From density inequalities to an energy bound: Tl⁴⁵⁺

Tl⁴⁵⁺ (krypton-like thallium) has 36 electrons and a fixed nucleus, with H = Σᵢ(−½∇ᵢ² − 81/rᵢ) + W (continuum, nonrelativistic, atomic units), where W sums 1/rᵢⱼ over 630 pairs. A state with density ρ has kinetic energy T ≥ K∫ρ^(5/3) with K = 2.235 (Lieb–Thirring, with Frank, Hundertmark, Jex and Nam's constant), and ⟨W⟩ ≥ D(ρ) − C∫ρ^(4/3) with C = 1.68 (Lieb–Oxford), where D is the Hartree energy. Use them to bound Tl⁴⁵⁺'s lowest energy E.

Bounds are rounded outwards (lower ones down, upper ones up). Gaps and percentages come from the printed numbers.

The Hartree–Fock determinant [Ar] 3d¹⁰ 4s² 4p⁶ ¹S gives E ≤ −17594. It has T = 17594 against K∫ρ^(5/3) = 13006, and a repulsion 266 below its Hartree energy against the allowance C∫ρ^(4/3) = 576 (ρ spherically averaged). So Lieb–Thirring gives away 4588, or 26% of T, and Lieb–Oxford 310.

Without W, Lieb–Thirring gives E ≥ −1.471 × 81² × 36^(1/3) ≥ −31868, where the exact shells give −81²(2/2 + 8/8 + 18/18 + 8/32) ≥ −21324. To keep W, use D(ρ) ≥ ∫Vρ − D(σ), which drops D(ρ − σ) ≥ 0. Here σ is a sum of Gaussians of charges q and radii a, with the potential V = Σq erf(r/a)/r. Then E ≥ 36μ − D(σ) + ∫min[Kρ^(5/3) − Cρ^(4/3) − (81/r − V + μ)ρ], minimized over ρ at each point. With (q, a) = (0.43, 0.0038), (2.6, 0.018), (9.3, 0.056), (23.5, 0.15) and μ = −120, E ≥ −27217. That is still 5893 below the bare shells.

Instead, apply Lieb–Thirring only to a share ε of T, just to tame the concave term, and keep the rest exact. As f(ρ) = εKρ^(5/3) − Cρ^(4/3) ≥ −C²ρ/(4εK), that costs about εT + 36C²/(4εK) = 17594ε + 11.4/ε, which suggests ε ≈ 0.025. The full bound is best at ε = 0.025, which leaves 36 electrons in h = −0.4875∇² − 81/r + V − C²/(0.1K), a shift of about 12.6. Then (q, a) = (1.2, 0.011), (5.6, 0.042), (18.1, 0.13), (11, 0.3) gives D(σ) ≤ 3682.26 (the unrounded sum of self-energies near 52.2, 298, 1005, 161 and cross terms near 175, 188, 49.6, 837, 229, 687) and, per electron, the lower bounds 1s² −2968.05, 2s² −572.12, 2p⁶ −553.14, 3s² −201.86, 3p⁶ −193.31, 3d¹⁰ −177.91, 4s² −103.46, 4p⁶ −99.72, so E ≥ −14547.10 − 3682.26 ≥ −18230.

A better line under f is a tangent to its convex envelope g, taken at the local value of σ: f(ρ) ≥ g(σ) + g′(σ)(ρ − σ). For ε = 0.034, g = f above ρ = (C/(2εK))³ = 1351, where the determinant has about 9.6 electrons. Now h = −0.483∇² − 81/r + V + g′(σ), with (q, a) = (0.19, 0.0057), (1.2, 0.013), (5.6, 0.044), (18, 0.13), (11, 0.3). The tables give its terms at a few radii (adding V's parts as rounded), and then its filled levels beside the unscreened ones.

r | σ | V | g′(σ)
0.01 | 75500 | 19 + 87 + 141 + 156 + 41 = 444 | 132
0.02 | 20300 | 9 + 58 + 134 + 155 + 41 = 397 | 33.1
0.05 | 4590 | 4 + 24 + 100 + 149 + 41 = 318 | −2.25
0.1 | 947 | 2 + 12 + 56 + 130 + 40 = 240 | −9.29
0.2 | 185 | 0.9 + 6.0 + 28.0 + 87.3 + 36.0 = 158.2 | −9.29
0.5 | 4.55 | 0.4 + 2.4 + 11.2 + 36.0 + 21.6 = 71.6 | −9.29
1 | 0.00109 | 0.2 + 1.2 + 5.6 + 18.0 + 11.0 = 36.0 | −9.29

subshell | electrons | −81²/(1.932n²) | determinant's orbital energy | level ≥
1s | 2 | −3396 | −2933 | −2897.71
2s | 2 | −849 | −566 | −564.24
2p | 6 | −849 | −547 | −547.79
3s | 2 | −377 | −195 | −198.07
3p | 6 | −377 | −186 | −190.23
3d | 10 | −377 | −170 | −175.83
4s | 2 | −212 | −93.0 | −100.12
4p | 6 | −212 | −88.7 | −96.62

With D(σ) ≤ 3711.70 (the unrounded sum of self-energies near 2.53, 44.2, 284, 994, 161 and cross terms near 18.1, 27.1, 29.7, 7.86, 165, 187, 49.6, 829, 229, 683) and ∫[σg′(σ) − g(σ)] ≤ 139.56, E ≥ −14286.42 − 3711.70 − 139.56 ≥ −18138. Other shares, with σ refitted, give:

ε | constant shift: E ≥ | tangent: E ≥ | gain
0.009 | −18751 | −18749 | 2
0.02 | −18253 | −18215 | 38
0.07 | −18797 | −18255 | 542
0.1 | −19370 | −18396 | 974

Evaluating each step in the determinant splits the gap (uncertified):

step | constant, ε = 0.025 | tangent, ε = 0.034
Lieb–Oxford | 310 | 310
Lieb–Thirring on εT | 115 | 156
replacing f by a line | 204 | 72
D(ρ − σ) | 1 | 1
the rest (orbital relaxation, mesh and rounding) | 6 | 5

The pointwise, constant and tangent bounds miss the determinant by 55%, 3.6% and 3.1% of its energy. In the last, Lieb–Oxford causes 57% of the gap. The bound −18138 closes 85% of the bare shells' gap. Onsager's smearing, which needs no share of T, gives the best bound, E ≥ −17844. The pointwise, constant and tangent bounds took 0.4, 0.7 and 5 seconds, but the constant one started from the σ of Onsager's bound, which took 3.